A ferromagnet with one antiferromagnetic bond on a graph of seven sites and ten bonds

For spins ½, Dᵢⱼ = 1/4 − Sᵢ·Sⱼ projects a pair on its singlet. Up to which K is the polarized state, of energy 0, a ground state?
  (a) H = D₁₂ + D₂₄ + D₂₅ + D₃₄ + D₃₆ + D₃₇ + D₄₅ + D₅₆ + D₅₇ − K·D₁₃
  (b) H = 4D₁₃ + 3D₂₄ + 4D₂₅ + 3D₃₄ + D₃₆ + D₃₇ + 3D₄₅ + 3D₅₆ + 3D₅₇ − K·D₁₂
  (c) H = 4D₁₂ + 4D₁₃ + D₂₄ + 2D₂₅ + 4D₃₄ + 2D₃₇ + 4D₄₅ + 4D₅₆ + 2D₅₇ − K·D₃₆

Bounds are rounded outwards (lower ones down, upper ones up).

(a) By the octopus inequality of Caputo, Liggett and Richthammer, a star of positive couplings obeys Σᵢ JᵢDₖᵢ ≥ Σ JᵢJⱼDᵢⱼ/ΣJ, summed over the pairs of its ends, just as a star of conductances equals a mesh. Remove sites 6, 7, 2, 4 and 5 in turn:
  D₃₆ + D₅₆ ≥ (1/2)D₃₅
  D₃₇ + D₅₇ ≥ (1/2)D₃₅, making D₃₅
  D₁₂ + D₂₄ + D₂₅ ≥ (1/3)D₁₄ + (1/3)D₁₅ + (1/3)D₄₅, making (4/3)D₄₅
  (1/3)D₁₄ + D₃₄ + (4/3)D₄₅ ≥ (1/8)D₁₃ + (1/6)D₁₅ + (1/2)D₃₅, making (1/2)D₁₅ and (3/2)D₃₅
  (1/2)D₁₅ + (3/2)D₃₅ ≥ (3/8)D₁₃, making (1/2)D₁₃
So H ≥ (1/2 − K)D₁₃, whatever the number of flipped spins.

One flipped spin with amplitudes cᵢ has 2⟨ψ|Dᵢⱼ|ψ⟩ = (cᵢ − cⱼ)². Take the network's voltages, in reverse order: c₁ = 8, c₃ = 0,
  c₅ = (3c₃ + c₁)/4 = 2
  c₄ = (3c₃ + 4c₅ + c₁)/8 = 2
  c₂ = (c₁ + c₄ + c₅)/3 = 4
  c₇ = (c₃ + c₅)/2 = 1
  c₆ = (c₃ + c₅)/2 = 1
Then 2⟨ψ|H|ψ⟩ = 4² + 2² + 2² + 2² + 1² + 1² + 1² + 1² − 8²K = 32 − 64K. The threshold is exactly K = 1/2 = 0.5.

Subtracting the mean of c leaves this unchanged, and makes the squared norm 90 − 18²/7 = 306/7. At K = 1, then, the ground-state energy is at least 1/2 − 1 = −1/2 = −0.5 and at most (32 − 64)/(2·(306/7)) = −56/153 ≤ −0.3660. Numerically (uncertified) it is −0.390.

(b) Remove sites 6, 7, 3, 4 and 5 in turn:
  D₃₆ + 3D₅₆ ≥ (3/4)D₃₅
  D₃₇ + 3D₅₇ ≥ (3/4)D₃₅, making (3/2)D₃₅
  4D₁₃ + 3D₃₄ + (3/2)D₃₅ ≥ (24/17)D₁₄ + (12/17)D₁₅ + (9/17)D₄₅, making (60/17)D₄₅
  (24/17)D₁₄ + 3D₂₄ + (60/17)D₄₅ ≥ (8/15)D₁₂ + (32/51)D₁₅ + (4/3)D₂₅, making (4/3)D₁₅ and (16/3)D₂₅
  (4/3)D₁₅ + (16/3)D₂₅ ≥ (16/15)D₁₂, making (8/5)D₁₂
So H ≥ (8/5 − K)D₁₂.

The voltages are c₁ = 30, c₂ = 0,
  c₅ = (4c₂ + c₁)/5 = 6
  c₄ = (17c₂ + 20c₅ + 8c₁)/45 = 8
  c₃ = (8c₁ + 6c₄ + 3c₅)/17 = 18
  c₇ = (c₃ + 3c₅)/4 = 9
  c₆ = (c₃ + 3c₅)/4 = 9
Then 2⟨ψ|H|ψ⟩ = 4·12² + 3·8² + 4·6² + 3·10² + 9² + 9² + 3·2² + 3·3² + 3·3² − 30²K = 1440 − 900K. The threshold is exactly K = 8/5 = 1.6.

The squared norm becomes 1486 − 80²/7 = 4002/7. At K = 2, then, the ground-state energy is at least 8/5 − 2 = −2/5 = −0.4 and at most (1440 − 1800)/(2·(4002/7)) = −210/667 ≤ −0.3148. Numerically it is −0.321.

(c) Remove sites 1, 7, 2, 4 and 5 in turn:
  4D₁₂ + 4D₁₃ ≥ 2D₂₃
  2D₃₇ + 2D₅₇ ≥ D₃₅
  2D₂₃ + D₂₄ + 2D₂₅ ≥ (2/5)D₃₄ + (4/5)D₃₅ + (2/5)D₄₅, making (22/5)D₃₄, (9/5)D₃₅ and (22/5)D₄₅
  (22/5)D₃₄ + (22/5)D₄₅ ≥ (11/5)D₃₅, making 4D₃₅
  4D₃₅ + 4D₅₆ ≥ 2D₃₆
So H ≥ (2 − K)D₃₆.

The voltages are c₃ = 8, c₆ = 0,
  c₅ = (c₆ + c₃)/2 = 4
  c₄ = (c₃ + c₅)/2 = 6
  c₂ = (c₄ + 2c₅ + 2c₃)/5 = 6
  c₇ = (c₃ + c₅)/2 = 6
  c₁ = (c₂ + c₃)/2 = 7
Then 2⟨ψ|H|ψ⟩ = 4·1² + 4·1² + 2·2² + 4·2² + 2·2² + 4·2² + 4·4² + 2·2² − 8²K = 128 − 64K. The threshold is exactly K = 2.

The squared norm becomes 237 − 37²/7 = 290/7. At K = 3, then, the ground-state energy is at least 2 − 3 = −1 and at most (128 − 192)/(2·(290/7)) = −112/145 ≤ −0.7724. Numerically it is −0.801.